From density inequalities to an energy bound: La³⁰⁺

La³⁰⁺ (cobalt-like lanthanum) has 27 electrons and a fixed nucleus, with H = Σᵢ(−½∇ᵢ² − 57/rᵢ) + W (continuum, nonrelativistic, atomic units), where W sums 1/rᵢⱼ over 351 pairs. A state with density ρ has kinetic energy T ≥ K∫ρ^(5/3) with K = 2.235 (Lieb–Thirring, with Frank, Hundertmark, Jex and Nam's constant), and ⟨W⟩ ≥ D(ρ) − C∫ρ^(4/3) with C = 1.68 (Lieb–Oxford), where D is the Hartree energy. Use them to bound La³⁰⁺'s lowest energy E.

Bounds are rounded outwards (lower ones down, upper ones up). Gaps and percentages come from the printed numbers.

The Hartree–Fock determinant [Ar] 3d⁹ ²D gives E ≤ −7725. It has T = 7725 against K∫ρ^(5/3) = 5684, and a repulsion 158 below its Hartree energy against the allowance C∫ρ^(4/3) = 340 (ρ spherically averaged). So Lieb–Thirring gives away 2041, or 26% of T, and Lieb–Oxford 182.

Without W, Lieb–Thirring gives E ≥ −1.471 × 57² × 27^(1/3) ≥ −14338, where the exact shells give −57²(2/2 + 8/8 + 17/18) ≥ −9567. To keep W, use D(ρ) ≥ ∫Vρ − D(σ), which drops D(ρ − σ) ≥ 0. Here σ is a sum of Gaussians of charges q and radii a, with the potential V = Σq erf(r/a)/r. Then E ≥ 27μ − D(σ) + ∫min[Kρ^(5/3) − Cρ^(4/3) − (57/r − V + μ)ρ], minimized over ρ at each point. With (q, a) = (0.32, 0.0045), (2, 0.021), (7.3, 0.067), (17.4, 0.18) and μ = −68, E ≥ −12201. That is still 2634 below the bare shells.

Instead, apply Lieb–Thirring only to a share ε of T, just to tame the concave term, and keep the rest exact. As f(ρ) = εKρ^(5/3) − Cρ^(4/3) ≥ −C²ρ/(4εK), that costs about εT + 27C²/(4εK) = 7725ε + 8.52/ε, which suggests ε ≈ 0.033. The full bound is best at ε = 0.032, which leaves 27 electrons in h = −0.484∇² − 57/r + V − C²/(0.128K), a shift of about 9.87. Then (q, a) = (1.3, 0.016), (6.3, 0.067), (19.3, 0.22) gives D(σ) ≤ 1813.02 (the unrounded sum of self-energies near 42.1, 236, 675 and cross terms near 134, 128, 597) and, per electron, the lower bounds 1s² −1434.88, 2s² −261.26, 2p⁶ −249.17, 3s² −90.63, 3p⁶ −85.63, 3d⁹ −76.62, so E ≥ −6271.92 − 1813.02 ≥ −8085.

A better line under f is a tangent to its convex envelope g, taken at the local value of σ: f(ρ) ≥ g(σ) + g′(σ)(ρ − σ). For ε = 0.044, g = f above ρ = (C/(2εK))³ = 623, where the determinant has about 7.8 electrons. Now h = −0.478∇² − 57/r + V + g′(σ), with (q, a) = (0.2, 0.0083), (1.3, 0.019), (6.4, 0.069), (19.2, 0.22). The tables give its terms at a few radii (adding V's parts as rounded), and then its filled levels beside the unscreened ones.

r | σ | V | g′(σ)
0.02 | 15000 | 10 + 56 + 102 + 98 = 266 | 44.4
0.05 | 2410 | 4 + 26 + 89 + 97 = 216 | −0.571
0.1 | 692 | 2 + 13 + 61 + 92 = 168 | −6.99
0.2 | 142 | 1 + 7 + 32 + 77 = 117 | −7.18
0.5 | 1.85 | 0.4 + 2.6 + 12.8 + 38.3 = 54.1 | −7.18

subshell | electrons | −57²/(1.912n²) | determinant's orbital energy | level ≥
1s | 2 | −1699 | −1413 | −1390.61
2s | 2 | −425 | −256 | −255.36
2p | 6 | −425 | −244 | −244.96
3s | 2 | −189 | −84.4 | −87.30
3p | 6 | −189 | −79.1 | −82.68
3d | 9 | −189 | −69.9 | −74.10

With D(σ) ≤ 1857.42 (the unrounded sum of self-energies near 1.92, 35.5, 237, 668 and cross terms near 14.1, 20.8, 19.7, 131, 128, 601) and ∫[σg′(σ) − g(σ)] ≤ 78.94, E ≥ −6099.28 − 1857.42 − 78.94 ≥ −8036. Other shares, with σ refitted, give:

ε | constant shift: E ≥ | tangent: E ≥ | gain
0.01 | −8498 | −8498 | none
0.02 | −8149 | −8141 | 8
0.09 | −8412 | −8107 | 305
0.2 | −9503 | −8358 | 1145

Evaluating each step in the determinant splits the gap (uncertified):

step | constant, ε = 0.032 | tangent, ε = 0.044
Lieb–Oxford | 182.0 | 182.0
Lieb–Thirring on εT | 65.3 | 89.8
replacing f by a line | 108.3 | 35.5
D(ρ − σ) | 0.2 | 0.6
the rest (orbital relaxation, mesh and rounding) | 4.2 | 3.1

The pointwise, constant and tangent bounds miss the determinant by 58%, 4.7% and 4.0% of its energy. In the last, Lieb–Oxford causes 59% of the gap. The bound −8036 closes 83% of the bare shells' gap. Onsager's smearing, which needs no share of T, gives the best bound, E ≥ −7871. The pointwise, constant and tangent bounds took 0.5, 0.7 and 4 seconds, but the constant one started from the σ of Onsager's bound, which took 2.